From D towards DQG, one inequality at a time: HNCHCN, (8e, 8o)

The model geometry is planar Cs, with these bond lengths in Å: C1–N1 1.27; C1–C2 1.43; C2–N2 1.15; N1–H1 1.02; C1–H2 1.07. Angles: C1–C2–N2 180°, C2–C1–N1 124°, H2–C1–N1 118°, H1–N1–C1 116°. Dihedral: C2–C1–N1–H1 0°. H is the Coulomb Hamiltonian of 8 electrons in the 8 natural orbitals of a ¹A′ CASSCF/cc-pVDZ solution, with 10 inner orbitals (10 a′) kept full. This finite model is defined by its integrals in double precision, and its lower bounds say nothing about the continuum.

Orbitals (Cs labels; main atomic weights):
1 (a′): σ(C1–N1); N1 2p 52%, C1 2p 31%
2 (a″): π(C1–C2, C2–N2); C2 2p 41%, N2 2p 33%
3 (a′): in-plane π(C2–N2); N2 2p 53%, C2 2p 46%
4 (a″): π(C1–N1); N1 2p 44%, C1 2p 30%
5 (a″): π*(C–N); N1 2p 37%, C1 2p 29%, N2 2p 21%
6 (a′): in-plane π*(C2–N2); C2 2p 50%, N2 2p 46%
7 (a″): π*(C–N, C–C); C2 2p 39%, N2 2p 26%, C1 2p 24%
8 (a′): σ*(C1–N1); C1 2p 28%, N1 2p 26%, C1 2s 24%

The determinant Φ with occupations |22220000⟩ lies at −185.7707 hartree. E is H's lowest singlet eigenvalue, in millihartree (mEh) from there, and −E will be called the correlation energy. Starting from the D lower bound, how much does each short violated inequality of type Q or G buy?

Energy bounds are rounded outwards (lower ones down, upper ones up). The gaps and percentages that follow come from the printed numbers.

⟨H⟩ is linear in the one- and two-electron density matrices (the moments), so its minimum under conditions that every state obeys is a lower bound, here certified in interval arithmetic. The minimizing moments are called the optimum. With annihilators a, occupations n = a†a and their total N, ⟨B†B⟩ ≥ 0 for any linear combination B of monomials aa (D), a†a† (Q) or a†a (G). The moments are spin-invariant, and obey the sum rules ⟨X(N − 8)⟩ = ⟨XS_z⟩ = 0 for X = 1 or a†a.

Full CI (900 ¹A′ functions) gives a state Ψ with the leading weights |22220000⟩ 0.894, |22202000⟩ 0.020, |22020200⟩ 0.016, |21211010⟩ 0.014, |21120110⟩ 0.0075, |21121100⟩ 0.0074 and occupations 1.981, 1.943, 1.938, 1.915, 0.092, 0.063, 0.050, 0.018. Ψ proves E ≤ −148.95 and is numerically exact, so a lower bound's gap to that is its own slack. D gives E ≥ −5628.2, a gap of 3679% of the correlation energy, and DQG gives E ≥ −157.65 (5.8%, in 0.3 s). Each step below finds a few monomials that expose a violation in the last optimum, imposes the condition on all their combinations (a small block of its matrix), and minimizes again. Progress is given as a share of the way from D to DQG. Moments are uncertified, and those of the D optimum include the occupations 3.932, 2.340, 0.013, 0.983, 0.387, 0.013, 0.290, 0.042.

Step 1. The optimum violates G on orbitals 1 [σ(C1–N1)] and 2 [π(C1–C2, C2–N2)]. For B = a†₁↑a₂↓, B†B = (1−n₁↑)n₂↓ = n₂↓ − n₁↑n₂↓ has the mean 0.008 in Ψ, but −3.419 in that optimum. Then E ≥ −5612.8, up by 15.4, and 0.3% of the way.

Step 2. The optimum violates G on orbitals 1 [σ(C1–N1)] and 3 [in-plane π(C2–N2)]. For B = a†₁↑a₃↓, B†B = (1−n₁↑)n₃↓ = n₃↓ − n₁↑n₃↓ has the mean 0.009 in Ψ, but −4.845 in that optimum. Then E ≥ −4398.1, up by 1214.7, and 22% of the way.

Step 3. The optimum violates Q on orbital 1 [σ(C1–N1)]. For B = a†₁↑a†₁↓, B†B = (1−n₁↑)(1−n₁↓) = 1 − n₁↑ − n₁↓ + n₁↑n₁↓ has the mean 0.004 in Ψ, but −1.580 in that optimum. Then E ≥ −3943.4, up by 454.7, and 31% of the way.

Step 4. The optimum violates G on orbitals 3 [in-plane π(C2–N2)] and 4 [π(C1–N1)]. For B = a†₄↑a₃↑, B†B = n₃↑(1−n₄↑) = n₃↑ − n₃↑n₄↑ has the mean 0.040 in Ψ, but −1.079 in that optimum. Then E ≥ −3935.3, up by 8.1, and 31% of the way.

Step 5. The optimum violates G on orbitals 2 [π(C1–C2, C2–N2)] and 4 [π(C1–N1)]. Take B₁ = a†₂↑a₄↓ and B₂ = a†₄↑a₂↓.
rounded mean of | Ψ | after step 4
B₁†B₁ = (1−n₂↑)n₄↓ = n₄↓ − n₂↑n₄↓ | 0.019 | −0.596
B₂†B₂ = n₂↓(1−n₄↑) = n₂↓ − n₂↓n₄↑ | 0.033 | −0.645
B₁†B₂ = a†₄↓a₂↑a†₄↑a₂↓ = −a†₄↑a†₄↓a₂↓a₂↑ | −0.010 | 1.568
The last column's −0.645 for B₂ is already impossible, and the cross term makes it worse. For B = B₁ − B₂, ⟨B†B⟩ = −0.596 − 0.645 − 2×1.568 = −4.377, against 0.072 in Ψ. Then E ≥ −3907.8, up by 27.5, and 31% of the way.

Step 6. The optimum violates Q on orbital 3 [in-plane π(C2–N2)]. For B = a†₃↑a†₃↓, B†B = (1−n₃↑)(1−n₃↓) = 1 − n₃↑ − n₃↓ + n₃↑n₃↓ has the mean 0.019 in Ψ, but −1.578 in that optimum. Then E ≥ −3723.6, up by 184.2, and 35% of the way.

Step 7. The optimum violates G on orbitals 1 [σ(C1–N1)], 2 [π(C1–C2, C2–N2)], 3 [in-plane π(C2–N2)] and 4 [π(C1–N1)]. Take B₁ = a†₁↑a₃↑ and B₂ = a†₄↓a₂↓.
rounded mean of | Ψ | after step 6
B₁†B₁ = (1−n₁↑)n₃↑ = n₃↑ − n₁↑n₃↑ | 0.009 | −0.065
B₂†B₂ = n₂↓(1−n₄↓) = n₂↓ − n₂↓n₄↓ | 0.041 | −0.067
B₁†B₂ = a†₃↑a₁↑a†₄↓a₂↓ = a†₃↑a†₄↓a₂↓a₁↑ | 0.000 | −0.878
The last column's −0.067 for B₂ is already impossible, and the cross term makes it worse. For B = B₁ + B₂, ⟨B†B⟩ = −0.065 − 0.067 − 2×0.878 = −1.888, against 0.050 in Ψ. Then E ≥ −3715.5, up by 8.1, and 35% of the way.

Step 8. The optimum violates G on orbitals 2 [π(C1–C2, C2–N2)], 4 [π(C1–N1)] and 5 [π*(C–N)]. Take B₁ = a†₂↑a₄↑ and B₂ = a†₄↓a₅↓.
rounded mean of | Ψ | after step 7
B₁†B₁ = (1−n₂↑)n₄↑ = n₄↑ − n₂↑n₄↑ | 0.027 | 0.080
B₂†B₂ = (1−n₄↓)n₅↓ = n₅↓ − n₄↓n₅↓ | 0.030 | −0.136
B₁†B₂ = a†₄↑a₂↑a†₄↓a₅↓ = a†₄↑a†₄↓a₅↓a₂↑ | 0.000 | 0.714
The last column's −0.136 for B₂ is already impossible, and the cross term makes it worse. For B = B₁ − B₂, ⟨B†B⟩ = 0.080 − 0.136 − 2×0.714 = −1.484, against 0.057 in Ψ. Then E ≥ −3659.2, up by 56.3, and 36% of the way.

Step 9. The optimum violates Q on orbitals 1 [σ(C1–N1)] and 3 [in-plane π(C2–N2)]. Take B₁ = a†₃↑a†₃↓ and B₂ = a†₁↑a†₁↓.
rounded mean of | Ψ | after step 8
B₁†B₁ = (1−n₃↑)(1−n₃↓) = 1 − n₃↑ − n₃↓ + n₃↑n₃↓ | 0.019 | 0.000
B₂†B₂ = (1−n₁↑)(1−n₁↓) = 1 − n₁↑ − n₁↓ + n₁↑n₁↓ | 0.004 | 0.000
B₁†B₂ = a₃↓a₃↑a†₁↑a†₁↓ = a†₁↑a†₁↓a₃↓a₃↑ | 0.000 | −0.800
In the last column B₁ has a mean square of about zero, which by Cauchy–Schwarz leaves no room for such a cross term. For B = B₁ + B₂, ⟨B†B⟩ = 0.000 + 0.000 − 2×0.800 = −1.600, against 0.023 in Ψ. Then E ≥ −3639.2, up by 20.0, and 36% of the way.

Step 10. The optimum violates Q on orbitals 1 [σ(C1–N1)], 4 [π(C1–N1)] and 5 [π*(C–N)]. Take B₁ = a†₁↑a†₅↓ and B₂ = a†₁↑a†₄↓.
rounded mean of | Ψ | after step 9
B₁†B₁ = (1−n₁↑)(1−n₅↓) = 1 − n₁↑ − n₅↓ + n₁↑n₅↓ | 0.006 | 0.010
B₂†B₂ = (1−n₁↑)(1−n₄↓) = 1 − n₁↑ − n₄↓ + n₁↑n₄↓ | 0.003 | −0.094
B₁†B₂ = −(1 − n₁↑)a†₄↓a₅↓ | 0.000 | −0.592
The last column's −0.094 for B₂ is already impossible, and the cross term makes it worse. For B = B₁ + B₂, ⟨B†B⟩ = 0.010 − 0.094 − 2×0.592 = −1.268, against 0.009 in Ψ. Then E ≥ −3444.3, up by 194.9, and 40% of the way.

Some later steps, taken in the same way:
step | type | the block's lowest eigenvalue | E ≥ | of the way | gap over −E
15 | Q | −0.44 | −2943.2 | 49% | 1876%
20 | G | −0.50 | −2864.3 | 51% | 1823%
30 | G | −0.40 | −2602.5 | 55% | 1647%
40 | G | −0.20 | −2516.0 | 57% | 1589%

At step 10, withdrawing the block of step 1, 2, 3, 4, 5, 6, 7, 8, 9 or 10 would cost 27.1, under 0.1, under 0.1, 59.6, 34.8, under 0.1, 9.3, 45.7, 5.8 or 194.9 mEh. After step 40, the whole matrices still have an eigenvalue of −1.0 in Q and −3.9 in G.